Bounds from closed walks for the Falicov–Kimball model on a chain with four-rings and five sites per cell at n = 1

Spin-½ electrons move on an infinite one-dimensional lattice with sites A, B, C, D and E in each cell. Each cell's bonds, with the far end's cell offset in brackets, are of four types:
  α: A–D, B–D, with t↑ = 1
  β: A–E, B–C(1), with t↑ = 1
  γ: C–D, D–E(1), with t↑ = 1
  δ: C–E, with t↑ = 0.5
Coordination numbers are 2 for A and B, 3 for C and E, and 4 for D.

  H = −Σ_bonds t↑ T↑_ij + Σ_sites U d_i,

with T↑_ij = c†_i↑ c_j↑ + h.c., n_i = n_i↑ + n_i↓ and d_i = n_i↑ n_i↓. Here U = 3. There is n = 1 electron per site, with any magnetization, and e is the ground-state energy per site. What do closed walks prove about e and ⟨d⟩?

Bounds are rounded outwards (lower ones down, upper ones up). Gaps come from the printed bounds.

The Langer–Mattis bound. The lattice is bipartite, so averaging over particle–hole conjugation makes every ⟨n_iσ⟩ = ½. Then b_iσ = (2n_i,−σ − 1)c_iσ has {b, b†} = 1 and ⟨{c, b†}⟩ = 0, so c and b obey Pauli's principle as two orbitals would. Since d = (c†b + b†c)/4 + n_σ/2, H is quadratic in them apart from U/4 per site, and a level ε of the spin-up hopping matrix gives the block [[ε, 0.75], [0.75, 0]] for spin up, which takes all of U. Filling the negative levels gives
  e ≥ 0.75 − avg √(0.25ε² + 0.5625),
where avg is the mean over that matrix's spectrum. Freezing the down spins on either sublattice, with equal probability, puts the up spins in a staggered potential ±1.5, so
  e ≤ 0.75 − avg √(0.25ε² + 0.5625). The two expressions agree, so this is the exact energy.

At wave number k the levels solve ε⁵ − 6.25ε³ + (5 cos k)ε² + 3.5ε − 3 cos k = 0. Let w count the walks of j steps to each site, weighted by the product of their t. Then Σw², averaged over the start, is M_2j = avg ε^2j.
  From A (and likewise B), by j:
    1: 1 on D, E. Σw² = 2.
    2: 2 on A; 1.5 on C; 1 on D(−1), B, E(1). Σw² = 9.25.
    3: 5.5 on D; 3.75 on E; 2.5 on B(−1); 1.5 on C(1); 1 on A(−1), C(−1), A(1). Σw² = 55.8125.
    4: 9.875 on C; 9.25 on A; 8.25 on D(−1); 7.25 on E(1); 7 on B; 2.5 on D(1); 1.5 on E(−1); 1 on B(−2). Σw² ≈ 362.20.
    5: 33.375 on D; 22.4375 on E; 18.125 on B(−1); 13.125 on C(1); 10 on C(−1); 9.75 on A(−1), A(1); 2.5 on D(−2), B(1), E(2). Σw² ≈ 2427.0.
  From C (and likewise E), by j:
    1: 1 on B(−1), D; 0.5 on E. Σw² = 2.25.
    2: 2.25 on C; 1.5 on D(−1), A; 1 on B, E(1). Σw² = 11.5625.
    3: 5.75 on D; 4.125 on E; 3.75 on B(−1); 1.5 on A(−1), C(−1), C(1); 1 on A(1). Σw² = 71.890625.
    4: 11.5625 on C; 10.875 on D(−1); 9.875 on A; 7.5 on E(1); 7.25 on B; 2.5 on D(1); 2.25 on E(−1); 1.5 on B(−2). Σw² ≈ 471.85.
  From D, by j:
    1: 1 on A, B, C, E(1). Σw² = 4.
    2: 4 on D; 1.5 on E, C(1); 1 on B(−1), A(1). Σw² = 22.5.
    3: 5.75 on C, E(1); 5.5 on A, B; 2.5 on D(−1), D(1). Σw² = 139.125.
    4: 22.5 on D; 10.875 on E, C(1); 8.25 on B(−1), A(1); 2.5 on A(−1), C(−1), B(1), E(2). Σw² = 903.90625.
    5: 36.1875 on C, E(1); 33.375 on A, B; 24.125 on D(−1), D(1); 3.75 on E(−1), C(2); 2.5 on B(−2), A(2). Σw² ≈ 6051.5.
Carried on to j = 6, this gives M_2 = (2 × 2 + 2 × 2.25 + 4)/5 = 2.5, M_4 = (2 × 9.25 + 2 × 11.5625 + 22.5)/5 = 12.825, M_6 = 78.90625, M_8 ≈ 514.40, M_10 ≈ 3453.2 and M_12 ≈ 23617. Numbers marked ≈ are rounded from exact fractions, which the later steps use.

In x = ε², the square root has negative even derivatives and positive odd ones. So Gauss's quadrature overestimates its mean, and Radau's, with an extra node at x = 0, underestimates it.
  One Gauss node, at M_2: e ≥ 0.75 − √(0.25 × 2.5 + 0.5625) ≥ −0.3398.
  One Radau node, at M_4/M_2 = 5.13 with weight M_2²/M_4 = 250/513: 0.75 − (263/513) × 0.75 − (250/513)√(0.25 × 5.13 + 0.5625) gives e ≤ −0.2964.
More nodes are zeros of the orthogonal polynomials P_(j+1) = εP_j − a_j P_(j−1), with a_j = 2.5, 2.63, 13114/6575, 26935/21829, ≈2.8745, ≈1.1328. An equation with ≈ has rounded coefficients, and the nodes solve the exact one. Each sum is of weight × square root, and its bound is certified from unrounded values.
  Gauss, to M_6: 5260x² − 37475x + 26228 = 0 at 0.78676 and 6.33776; 0.69136 × 0.87132 + 0.30864 × 1.46524 ≈ 1.05463, so e ≥ −0.3047.
  Radau, to M_8: 332x² − 2775x + 3757 = 0 at 1.699380 and 6.659053; 0.286771 × 0.750000 + 0.453544 × 0.993652 + 0.259685 × 1.492402 ≈ 1.053298, so e ≤ −0.3032.
  Gauss, to M_10: x³ − 11.233x² + 31.796x − 14.333 ≈ 0 at 0.55380, 3.71807 and 6.96110; 0.59232 × 0.83723 + 0.20534 × 1.22148 + 0.20234 × 1.51749 ≈ 1.05378, so e ≥ −0.3038.
  Radau, to M_12: x³ − 12.366x² + 41.264x − 27.152 ≈ 0 at 0.8678814, 4.4204536 and 7.0773949; 0.1353864 × 0.7500000 + 0.5045422 × 0.8828762 + 0.1830114 × 1.2913611 + 0.1770600 × 1.5270392 ≈ 1.0536995, so e ≤ −0.3036.
Walks of 16 steps give −0.30373 ≤ e ≤ −0.30371, and of 24 or 32 steps give −0.30373 ≤ e ≤ −0.30372, in <0.1 s.

Anderson's bound instead spreads one cell of H − μN over equivalent terms of an operator h on the sites B0 D0 A1 C1 D1 E1, numbered from 1, and takes its lowest level over all particle numbers. Sites are named by position, so B1 is site B of cell 1. The best weights, at μ = 1.5, round to
  h = −2(T↑_12 + T↑_35)/2 − 2(T↑_14 + T↑_36)/2 − 2(T↑_26 + T↑_45)/2 − 0.5 T↑_46 + 6(d_1 + d_3)/2 + 6(d_4 + d_6)/2 + 3(d_2 + d_5)/2 − 3(n_1 + n_3)/2 − 3(n_4 + n_6)/2 − 1.5(n_2 + n_5)/2.
With 0, 1, 2, … electrons the lowest levels are about 0.00, −3.50, −5.83, −7.70, −8.45, −8.94, −9.312, −8.94, −8.45, −7.70, −5.83, −3.50, 0.00. The proved minimum gives e ≥ [−9.31233 + 1.5 × 5]/5 ≥ −0.36247.
Below, U varies, and the best bounds' gap is relative to |upper bound|.
U | Langer–Mattis | cluster | upper bound | gap
0.75 | −0.52780 | −0.61568 | −0.52771 | 0.017%
1.5 | −0.42705 | −0.50402 | −0.42704 | last digit
3 | −0.30373 | −0.36247 | −0.30372 | last digit
6 | −0.18575 | −0.22361 | −0.18574 | last digit
12 | −0.10075 | −0.12191 | −0.10074 | last digit
The cluster is better in no row.

Thus, at U = 3, −0.30373 ≤ e ≤ −0.30372. The lower bound comes from walks of 32 steps, by a separate certificate that is not shown. Since e is concave in U with slope ⟨d⟩, the chord to U = 6 gives ⟨d⟩ ≥ (−0.18575 + 0.30372)/3 ≥ 0.039, and that to U = 1.5 gives ⟨d⟩ ≤ (−0.30372 + 0.42705)/1.5 ≤ 0.083. Uncertified, the exact formula's slope is 0.061, and a matrix-product state with about the energy of the upper bound has 0.061.